Pair binding on an octahedron in the repulsive Hubbard model, over a range of U

The six sites have one orbital each, and the 12 bonds are 1–2–3–4–5, 1–4, 1–5, 1–6, 2–5, 2–6, 3–5, 3–6 and 4–6. The Hamiltonian is H = −t Σ hᵢⱼ + U Σ nᵢ↑nᵢ↓, where hᵢⱼ = Σσ (c†ᵢσ cⱼσ + h.c.) hops along a bond. Here t = 1, so energies are in units of t.

E(N) is the lowest energy of this finite model with N electrons, and Δ = E(8) + E(6) − 2E(7) is negative when a pair binds. What is its sign throughout 1 ≤ U ≤ 3?

Lower bounds are rounded down, intervals where Δ's sign is proved are rounded inwards, and those that contain a change of sign outwards. Percentages come from the printed intervals.

The one-electron levels are −4, 0 (three times) and 2 (twice), so seven free electrons leave an open shell, with five in the three orbitals at 0. Values on a grid prove nothing in between, but each E is a minimum of functions linear in U, and so is concave. It therefore lies above the chord through any two lower bounds, between their points, and below the straight line ⟨H(U)⟩ of any one trial state, whose slope is that state's number of doubly occupied sites. The lower bounds below come from verified Cholesky factorizations (the numbers of multiplets are 400 for N = 6, 300 for N = 7 and 225 for N = 8; 0.6 s in all), and the lines from the lowest state at each point, rounded upwards.

U | E(6) ≥ | line above E(6) | E(7) ≥ | line above E(7) | E(8) ≥ | line above E(8)
1 | −6.7457 | −7.9202 + 1.1746U | −6.0794 | −7.9201 + 1.8408U | −5.4176 | −7.9202 + 2.5027U
1.2 | −6.5140 | −7.8843 + 1.142U | −5.7144 | −7.8848 + 1.8087U | −4.9200 | −7.888 + 2.4735U
1.35 | −6.3446 | −7.8527 + 1.1172U | −5.4449 | −7.8541 + 1.7847U | −4.5506 | −7.8613 + 2.4525U
1.5 | −6.1789 | −7.817 + 1.0922U | −5.1791 | −7.8199 + 1.7607U | −4.1843 | −7.8325 + 2.4323U
1.65 | −6.0170 | −7.7771 + 1.0669U | −4.9168 | −7.7822 + 1.7368U | −3.8209 | −7.8019 + 2.4129U
1.8 | −5.8588 | −7.733 + 1.0413U | −4.6580 | −7.7412 + 1.713U | −3.4604 | −7.7699 + 2.3943U
2 | −5.6540 | −7.6674 + 1.0068U | −4.3186 | −7.6815 + 1.6815U | −2.9839 | −7.7252 + 2.3708U
2.2 | −5.4562 | −7.594 + 0.9718U | −3.9854 | −7.6163 + 1.6505U | −2.5120 | −7.6788 + 2.3486U
2.34 | −5.3219 | −7.538 + 0.9472U | −3.7559 | −7.5677 + 1.6291U | −2.1842 | −7.6456 + 2.334U
2.5 | −5.1726 | −7.4695 + 0.9188U | −3.4971 | −7.5094 + 1.605U | −1.8121 | −7.607 + 2.3181U
2.74 | −4.9572 | −7.3577 + 0.8762U | −3.1162 | −7.417 + 1.5697U | −1.2585 | −7.5485 + 2.2957U
3 | −4.7354 | −7.2251 + 0.83U | −2.7129 | −7.3111 + 1.5328U | −0.6646 | −7.4847 + 2.2735U

The lines above E(7) from U = 2.74 and 3 meet at U ≈ 2.8699, at a height of −2.9121. The rival chord, under the mean of E(6) and E(8), is at −2.9041 there and clears both ends too, so Δ > 0 on that whole interval. Between U = 1.8 and 2, the chord under E(7) minus the line −7.75145 + 1.7178U above the mean of E(6) and E(8) goes from 0.00141 to −0.00275, which gives Δ < 0 from 1.8 up to 1.867. Between U = 2.2 and 2, the chord under the mean of E(6) and E(8) minus the line −7.6163 + 1.6505U above E(7) goes from 0.0011 to −0.00365, which gives Δ > 0 from 2.2 down to 2.154. The points were chosen one at a time, each near the middle of a stretch that was still open, skipping any where Δ is numerically near 0 at both ends. Using every interval's chords and the lines from its two ends, they decide this much:

point added | proved | share of the range left open
1 and 3 | Δ < 0 on (1, 1.01); Δ > 0 on (2.92, 3) | 96%
2 | Δ < 0 on (1, 1.027) and (1.999, 2.001); Δ > 0 on (2.853, 3) | 91%
1.5 | Δ < 0 on (1, 1.056), (1.441, 1.555) and (1.997, 2.001); Δ > 0 on (2.853, 3) | 84%
2.5 | Δ < 0 on (1, 1.056), (1.441, 1.555) and (1.997, 2.002); Δ > 0 on (2.406, 2.724) and (2.756, 3) | 63%
1.8 | Δ < 0 on (1, 1.056), (1.441, 1.59), (1.727, 1.867) and (1.988, 2.002); Δ > 0 on (2.406, 2.724) and (2.756, 3) | 54%
2.2 | Δ < 0 on (1, 1.056), (1.441, 1.59), (1.727, 1.867) and (1.988, 2.004); Δ > 0 on (2.154, 2.297), (2.367, 2.724) and (2.756, 3) | 45%
1.2 | Δ < 0 on (1, 1.304), (1.397, 1.59), (1.727, 1.867) and (1.988, 2.004); Δ > 0 on (2.154, 2.297), (2.367, 2.724) and (2.756, 3) | 30%
1.65 | Δ < 0 on (1, 1.304), (1.397, 1.867) and (1.988, 2.004); Δ > 0 on (2.154, 2.297), (2.367, 2.724) and (2.756, 3) | 23%
1.35 | Δ < 0 on (1, 1.867) and (1.988, 2.004); Δ > 0 on (2.154, 2.297), (2.367, 2.724) and (2.756, 3) | 19%
2.34 | Δ < 0 on (1, 1.867) and (1.988, 2.004); Δ > 0 on (2.154, 2.724) and (2.756, 3) | 15%
2.74 | Δ < 0 on (1, 1.867) and (1.988, 2.004); Δ > 0 on (2.154, 3) | 14%

Δ changes sign somewhere in 2.004 ≤ U ≤ 2.154. Repulsion alone thus binds a pair here: at U = 1.35, two copies of the cluster gain at least 0.0051 (in units of t) by holding 6 and 8 electrons instead of 7 each.